18 free fermions in a floor plan of eight rectangles

· A B C D
E F G · ·
H · · · ·

The lettered columns are 2, 1, 2, 2 and 2 wide, and the rows, from the top, 2, 3 and 1 high. Spinless fermions fill the lowest 18 levels λₙ of the continuum −∇² in their union, which has hard walls. Bound each level and the total energy. Is Weyl's two-term formula a bound?

Bounds are rounded outwards (lower ones down, upper ones up). Gaps and percentages come from the printed numbers.

With area 31, the Li–Yau bound on the sum is 2π×18²/31 ≥ 65.66. Cutting the region into rectangles, and freeing each side that isn't entirely wall, lowers every level. A rectangle's levels are π² times the sum of (half-waves/length)² along x and y:

piece | size | hard on | levels/π²
AB | 3×2 | left, top | (1/6)² + (1/4)² = 13/144; (1/2)² + (1/4)² = 5/16; (1/6)² + (3/4)² = 85/144; (5/6)² + (1/4)² = 109/144; (1/2)² + (3/4)² = 13/16; too high: (5/6)² + (3/4)² = 181/144
CD | 4×2 | right, bottom, top | (1/8)² + (1/2)² = 17/64; (3/8)² + (1/2)² = 25/64; (5/8)² + (1/2)² = 41/64; too high: (1/8)² + 1 = 65/64
EH | 2×4 | left, bottom, top | (1/4)² + (1/4)² = 1/8; (1/4)² + (1/2)² = 5/16; (1/4)² + (3/4)² = 5/8; (3/4)² + (1/4)² = 5/8; (3/4)² + (1/2)² = 13/16; too high: (1/4)² + 1 = 17/16
FG | 3×3 | right, bottom | (1/6)² + (1/6)² = 1/18; (1/6)² + (1/2)² = 5/18; (1/2)² + (1/6)² = 5/18; (1/2)² + (1/2)² = 1/2; (1/6)² + (5/6)² = 13/18; (5/6)² + (1/6)² = 13/18; too high: (1/2)² + (5/6)² = 17/18

Hard partitions raise every level:

piece | size | levels/π²
ABFG | 3×5 | (1/3)² + (1/5)² = 34/225; (1/3)² + (2/5)² = 61/225; (1/3)² + (3/5)² = 106/225; (2/3)² + (1/5)² = 109/225; (2/3)² + (2/5)² = 136/225; (1/3)² + (4/5)² = 169/225; (2/3)² + (3/5)² = 181/225; 1 + (1/5)² = 26/25; (2/3)² + (4/5)² = 244/225; (1/3)² + 1 = 10/9; too high: 1 + (2/5)² = 29/25
CD | 4×2 | (1/4)² + (1/2)² = 5/16; (1/2)² + (1/2)² = 1/2; (3/4)² + (1/2)² = 13/16; (1/4)² + 1 = 17/16; too high: (1/2)² + 1 = 5/4
EH | 2×4 | (1/2)² + (1/4)² = 5/16; (1/2)² + (1/2)² = 1/2; (1/2)² + (3/4)² = 13/16; 1 + (1/4)² = 17/16; too high: (1/2)² + 1 = 5/4

Crouzeix–Raviart levels μₙ on triangles of diameter at most h give 1/λₙ ≤ 1/μₙ + (0.1893h)² (Liu). This proves λ₂₂ ≥ 11.5, which lets the Lehmann–Goerisch method turn 21 piecewise polynomial Ritz functions into lower bounds. Level by level, there are four lower bounds and two upper ones:

n | ≥ cut | ≥ enclosing 9×6 box | ≥ Liu | ≥ Lehmann | ≤ Ritz | ≤ partitioned
1 | 0.54 | 0.39 | 1.07 | 1.0843 | 1.0844 | 1.50
2 | 0.89 | 0.76 | 1.83 | 1.8479 | 1.8480 | 2.68
3 | 1.23 | 1.21 | 2.52 | 2.5437 | 2.5438 | 3.09
4 | 2.62 | 1.37 | 2.91 | 2.9344 | 2.9345 | 3.09
5 | 2.74 | 1.58 | 3.54 | 3.5868 | 3.5869 | 4.65
6 | 2.74 | 2.19 | 3.94 | 3.9821 | 3.9822 | 4.79
7 | 3.08 | 2.22 | 4.35 | 4.3986 | 4.3987 | 4.94
8 | 3.08 | 2.58 | 4.73 | 4.7842 | 4.7843 | 4.94
9 | 3.85 | 2.95 | 5.13 | 5.1936 | 5.1937 | 5.97
10 | 4.93 | 3.04 | 6.00 | 6.0805 | 6.0807 | 7.42
11 | 5.82 | 3.32 | 7.03 | 7.1322 | 7.1324 | 7.94
12 | 6.16 | 3.56 | 7.17 | 7.2738 | 7.2740 | 8.02
13 | 6.16 | 4.14 | 7.21 | 7.3366 | 7.3368 | 8.02
14 | 6.32 | 4.41 | 7.83 | 7.9500 | 7.9503 | 10.27
15 | 7.12 | 4.50 | 8.76 | 8.9550 | 8.9556 | 10.49
16 | 7.12 | 4.66 | 9.08 | 9.2609 | 9.2615 | 10.49
17 | 7.47 | 4.87 | 9.93 | 10.1616 | 10.1628 | 10.71
18 | 8.01 | 5.48 | 10.12 | 10.3447 | 10.3483 | 10.97

Below, bracketing sums the cut and partitioned columns, and the finer Liu row and the last row sum theirs. The other rows are separate runs. Rows with a polynomial degree use Lehmann–Goerisch and Ritz, on meshes that are plain or graded towards the re-entrant corners. Liu's totals are compared with the last upper bound.

method | size | total ≥ | total ≤ | gap/upper | time
bracketing | 4 and 3 pieces | 79 | 120 | 34% | –
Liu, h = 0.79 | 416 edges | 85.19 | – | 19% | 50 ms
Liu, h = 0.20 | 6992 edges | 103.1 | – | 1.7% | 0.8 s
degree 2 | 121 functions | no bound, as Ritz value 21 is 12.45 | 111.0 | – | 7 ms
degree 3 | 292 functions | 99.4 | 105.6 | 5.9% | 30 ms
degree 3, graded | 598 functions | 101.2 | 105.3 | 3.9% | 50 ms
degree 5, graded | 2596 functions | 104.8509 | 104.8589 | 0.0076% | 0.2 s

With perimeter 30, Weyl's (31λ − 30√λ)/(4π) = n − 1/2 gives 1.31, 1.96, 2.56, 3.13, 3.68, 4.22, 4.74, 5.26, 5.77, 6.28, 6.78, 7.27, 7.76, 8.25, 8.74, 9.22, 9.70, 10.2. It is over 0.6% too high for n = 1, 2, 3, 4, 5, 6, 7, 8, 9, 10, 13 and 14 and over 0.6% too low for n = 11, 15, 17 and 18, so it bounds the levels from neither side. Its total is 107.